The first electron miniband of a CdZnSe/ZnSe superlattice with seven layers in 20.8 nm

At zero in-plane momentum, an electron's envelope u(z) has H = −(d/dz) p (d/dz) + V, with p = (38.1/m) meV nm² for a relative mass m. These model layers repeat without end:

layer | material | d (nm) | V (meV) | m
1 | ZnSe | 2 | 250 | 0.16
2 | Cd0.3Zn0.7Se | 5 | 0 | 0.14
3 | Cd0.15Zn0.85Se | 2.5 | 120 | 0.15
4 | ZnSe | 0.8 | 250 | 0.16
5 | Cd0.3Zn0.7Se | 4 | 0 | 0.14
6 | ZnSe | 1.5 | 250 | 0.16
7 | Cd0.3Zn0.7Se | 5 | 0 | 0.14

Enclose miniband 1 for all Bloch vectors, in meV.

All bounds are rounded outwards (lower ones down, upper ones up). Widths, gaps and percentages come from the printed bounds.

A free (Neumann) cut lets u jump, so it can only lower the levels. A hard (Dirichlet) one forces u = 0, and can only raise them. Neither leaves any dependence on the Bloch vector. Cutting all seven interfaces leaves boxes with levels V + p(jπ/d)², from j = 0 if free and j = 1 if hard. Here p ≈ 238.125, 272.14, 254.0, 238.125, 272.14, 238.125, 272.14 and pπ²/d² ≈ 587.5, 107.4, 401.1, 3672, 167.9, 1045, 107.4. Rounded outwards, the free levels start 0, 0 and the hard ones 108, 108.

Cutting through the middles of layers 1, 4 and 6 leaves three wells.

between layers | lowest free levels ≥ | lowest hard levels ≤
1 and 4 | 40.2 | 48.7, 181.6
4 and 6 | 41.0 | 101.3
6 and 1 | 40.0, 158.4 | 62.1

Sorted, these put miniband 1 in [40.0, 48.7] and miniband 2 above 40.2, which doesn't separate them.

Each level is certified by a count. A layer's solution with end values u and w gives ⟨H − E⟩ = a(u² + w²) − 2buw, where q = √(|E − V|/p), a = pq cot qd and b = pq/sin qd (hyperbolic if E < V). Adding these forms gives an exact Schur complement, a cyclic matrix in which neighbouring interfaces couple by −b (the last by +b if u is antiperiodic). So the levels below E number Σ ⌊qd/π⌋, over layers with E > V, plus that matrix's negative pivots (Wittrick–Williams).

By Floquet theory the bottom of miniband 1 is the first periodic level. At E = 40.9, with p and q unrounded in the later columns:

layer | E − V | q | qd | a | b
1 | −209.1 | 0.9371 | 1.874 | 233.908 | 70.150
2 | 40.9 | 0.3877 | 1.938 | −40.624 | 113.053
3 | −79.1 | 0.5580 | 1.395 | 160.291 | 74.845
4 | −209.1 | 0.9371 | 0.750 | 351.433 | 271.502
5 | 40.9 | 0.3877 | 1.551 | 2.122 | 105.523
6 | −209.1 | 0.9371 | 1.406 | 251.693 | 116.437
7 | 40.9 | 0.3877 | 1.938 | −40.624 | 113.053

From the interface before layer 1, the diagonal is 193.284, 193.284, 119.667, 511.724, 353.555, 253.815, 211.069 and the corner entry −113.053. These rounded entries have pivots 193, 168, 43.5, 383, 161, 185, 0.51, of the same signs as the exact ones, so the count is 0 + 0 = 0 and the bottom is above 40.9.

The top of miniband 1 is the first antiperiodic level. At E = 42.5:

layer | E − V | q | qd | a | b
1 | −207.5 | 0.9335 | 1.867 | 233.17 | 70.41
2 | 42.5 | 0.3952 | 1.976 | −46.12 | 117.02
3 | −77.5 | 0.5524 | 1.381 | 159.23 | 75.28
4 | −207.5 | 0.9335 | 0.747 | 351.04 | 271.69
5 | 42.5 | 0.3952 | 1.581 | −1.07 | 107.55
6 | −207.5 | 0.9335 | 1.400 | 251.06 | 116.70
7 | 42.5 | 0.3952 | 1.976 | −46.12 | 117.02

From the interface before layer 1, the diagonal is 187.05, 187.05, 113.11, 510.27, 349.97, 249.99, 204.94 and the corner entry 117.02. These rounded entries have pivots 187, 161, 27.8, 307, 109, 144, −8.0, of the same signs as the exact ones, so the count is 0 + 1 = 1 and the top is below 42.5.

Bisecting on the same count gives the levels for each choice of cut:

cut at | bottom ≥ | top ≤ | excess over the last row's width | time
every interface | 0 | 108 | 7005% | –
every barrier | 40.0 | 48.7 | 472% | 0.3 s
middle of layer 1 only | 40.29 | 46.37 | 300% | 0.1 s on average
middle of layer 2 only | 38.62 | 46.63 | 427% | –
middle of layer 3 only | 36.80 | 44.83 | 428% | –
middle of layer 4 only | 40.43 | 42.72 | 51% | –
middle of layer 5 only | 40.89 | 42.43 | 1.3% | –
middle of layer 6 only | 40.20 | 42.77 | 69% | –
middle of layer 7 only | 40.77 | 43.56 | 84% | –
no cut | 40.91 | 42.43 | – | 82 ms

The free cut in layer 6 loses about 0.71 at the bottom. Adding γu² just after it and subtracting γu² just before it changes nothing in the uncut crystal, but makes the bound 40.72 at γ = 26, 40.91 at γ = 52 and 38.46 at γ = 100 meV nm. These γ are chosen from the uncut crystal's edge state, as about half, once and twice its p(du/dz)/u ≈ 52.3 there.

With no cut, the bottom is also at most 40.92 and the top at least 42.42, so the width lies in [1.50, 1.52]. Miniband 2 starts in [47.47, 47.48], so the gap above lies in [5.04, 5.06].